Three lower bounds compared for a Morse-like well

(a) A particle on the line has H = −d²/dx² + V with V = (1/10)e^(−4x) − 2e^(−x) (ħ²/2m = 1). E₀ is its lowest energy. Bound E₀ by a solvable potential, by a factorization and by Temple's inequality.
(b) As in (a), with V = (1/5)e^(−4x) − 2e^(−x).

Bounds are rounded outwards (lower ones down, upper ones up), and energy variances are rounded up. Gaps, percentages and ratios of misses come from the rounded numbers as printed.

(a) Put y = e^(−x) > 0, so that y′ = −y and V = y⁴/10 − 2y.

The Morse potential V₀ = y² − 13y/4 has levels eₙ = −(9/8 − n)² for n < 9/8, and a continuum from 0. Since
  V − V₀ = y⁴/10 − y² + 5y/4 = y(y − 2)²(y/10 + 1/5) + (1/5)y(y − 3/2)² ≥ 0
min–max gives E₀ ≥ −81/64.

For real W(x), integrating ‖ψ′ + Wψ‖² by parts gives H = A†A + U, with A = d/dx + W and U = V + W′ − W². As A†A ≥ 0, E₀ ≥ inf U, and a number lies under U if the difference can be written with no negative term. With W = ky² + by + a, U = (1/10 − k²)y⁴ − 2bky³ − (2ak + b² + 2k)y² − (2ab + b + 2)y − a², and inf U is largest near a = 0.882, b = −0.593 and k = −0.227. For W = −9y²/40 − 3y/5 + 89/100,
  W′ = 9y²/20 + 3y/5 and W² = 81y⁴/1600 + 27y³/100 − 81y²/2000 − 267y/250 + 7921/10000
  U = 79y⁴/1600 − 27y³/100 + 981y²/2000 − 83y/250 − 7921/10000
  U + 87/100 = (79/1600)(y² − 216y/79 + 6/5)² + (1/425)(y − 17/10)² + 179y²/335750 ≥ 0
so E₀ ≥ −87/100 = −0.87.

Let E₁ be the bottom of the rest of the spectrum. The Morse potential V₀ = y² − 17y/5 has levels eₙ = −(6/5 − n)² for n < 6/5, and a continuum from 0. Since
  V − V₀ = y⁴/10 − y² + 7y/5 = y(y − 2)²(y/10 + 7/20) + y³/20 ≥ 0
min–max gives E₁ ≥ −1/25 > −1/12. If E₁ ≥ ρ, then (H − E₀)(H − ρ) ≥ 0, so a state of mean energy η < ρ and variance σ² gives Temple's bounds η − σ²/(ρ − η) ≤ E₀ ≤ η.

For ψ = (1 + y/2)φ with φ = y e^(−3y/2), (H + 1)ψ = (y⁵/20 + y⁴/10 − 9y³/8 + y²/2 + y)φ. Averaging over the normalized φ², ⟨yⁿ⁺¹⟩/⟨yⁿ⟩ = (n + 2)/3, so ⟨y⟩ = 2/3, ⟨y²⟩ = 2/3, ⟨y³⟩ = 8/9, ⟨y⁴⟩ = 40/27, ⟨y⁵⟩ = 80/27, ⟨y⁶⟩ = 560/81, ⟨y⁷⟩ = 4480/243, ⟨y⁸⟩ = 4480/81, ⟨y⁹⟩ = 44800/243 and ⟨y¹⁰⟩ = 492800/729. Then
  ‖ψ‖² = ⟨y²/4 + y + 1⟩ = 1/6 + 2/3 + 1 = 11/6
  (ψ, (H + 1)ψ) = ⟨y⁶/40 + y⁵/10 − 37y⁴/80 − 7y³/8 + y² + y⟩ = 14/81 + 8/27 − 37/54 − 7/9 + 2/3 + 2/3 = 55/162
  ‖(H + 1)ψ‖² = ⟨y¹⁰/400 + y⁹/100 − 41y⁸/400 − 7y⁷/40 + 469y⁶/320 − 37y⁵/40 − 2y⁴ + y³ + y²⟩ = 1232/729 + 448/243 − 2296/405 − 784/243 + 3283/324 − 74/27 − 80/27 + 8/9 + 2/3 = 9079/14580
so η = −1 + (55/162)/(11/6) = −22/27 and σ² = (9079/14580)/(11/6) − (5/27)² < 0.306. Thus E₀ ≥ −22/27 − 0.306/(−1/12 + 22/27) > −1.234.

So −0.870 ≤ E₀ ≤ −0.814, a gap of 6.6% of the binding energy. Numerically (uncertified) E₀ ≈ −0.8486. On the same scale the lower bounds −1.266, −0.870 and −1.234 miss it by 49%, 2.5% and 45%, and the upper by 4.1%. Here the factorization comes 0.3854/0.0214 ≈ 18 times closer than Temple's inequality.

(b) Put y = e^(−x) > 0, so that y′ = −y and V = y⁴/5 − 2y.

The Morse potential V₀ = y² − 14y/5 has levels eₙ = −(9/10 − n)² for n < 9/10, and a continuum from 0. Since
  V − V₀ + 8/81 = y⁴/5 − y² + 4y/5 + 8/81 = (y − 4/3)²(y²/5 + 8y/15 + 1/18) + y²/90 ≥ 0
min–max gives E₀ ≥ −81/100 − 8/81 = −7361/8100.

With W = ky² + by + a, U = (1/5 − k²)y⁴ − 2bky³ − (2ak + b² + 2k)y² − (2ab + b + 2)y − a², and inf U is largest near a = 0.721, b = −0.685 and k = −0.315. For W = −3y²/10 − 7y/10 + 73/100,
  W′ = 3y²/5 + 7y/10 and W² = 9y⁴/100 + 21y³/50 + 13y²/250 − 511y/500 + 5329/10000
  U = 11y⁴/100 − 21y³/50 + 137y²/250 − 139y/500 − 5329/10000
  U + 7/12 = (11/100)(y² − 21y/11 + 2/3)² + 7y²/16500 + y/500 + 139/90000 ≥ 0
so E₀ ≥ −7/12 > −0.584.

The Morse potential V₀ = y² − 3y has levels eₙ = −(1 − n)² for n < 1, and a continuum from 0. Since
  V − V₀ = y⁴/5 − y² + y = y(y − 3/2)²(y/5 + 17/40) + (7/40)y(y − 1/2)² ≥ 0
min–max gives E₁ ≥ 0.

For ψ = φ = y^(3/4) e^(−3y/2), (H + 9/16)ψ = (y⁴/5 − 9y²/4 + 7y/4)φ. Averaging over the normalized φ², ⟨yⁿ⁺¹⟩/⟨yⁿ⟩ = (2n + 3)/6, so ⟨y⟩ = 1/2, ⟨y²⟩ = 5/12, ⟨y³⟩ = 35/72, ⟨y⁴⟩ = 35/48, ⟨y⁵⟩ = 385/288, ⟨y⁶⟩ = 5005/1728 and ⟨y⁸⟩ = 425425/20736. Then
  (ψ, (H + 9/16)ψ) = ⟨y⁴/5 − 9y²/4 + 7y/4⟩ = 7/48 − 15/16 + 7/8 = 1/12
  ‖(H + 9/16)ψ‖² = ⟨y⁸/25 − 9y⁶/10 + 7y⁵/10 + 81y⁴/16 − 63y³/8 + 49y²/16⟩ = 17017/20736 − 1001/384 + 539/576 + 945/256 − 245/64 + 245/192 = 749/2592
so η = −9/16 + 1/12 = −23/48 and σ² = 749/2592 − (1/12)² = 731/2592. Thus E₀ ≥ −23/48 − (731/2592)/(23/48) = −10609/9936 > −1.068.

So −0.584 ≤ E₀ ≤ −0.479, a gap of 19% of the binding energy. Numerically (uncertified) E₀ ≈ −0.5614. On the same scale the lower bounds −0.909, −0.584 and −1.068 miss it by 62%, 4.0% and 90%, and the upper by 15%. Here the factorization comes 0.3476/0.0226 ≈ 15 times closer than the solvable potential.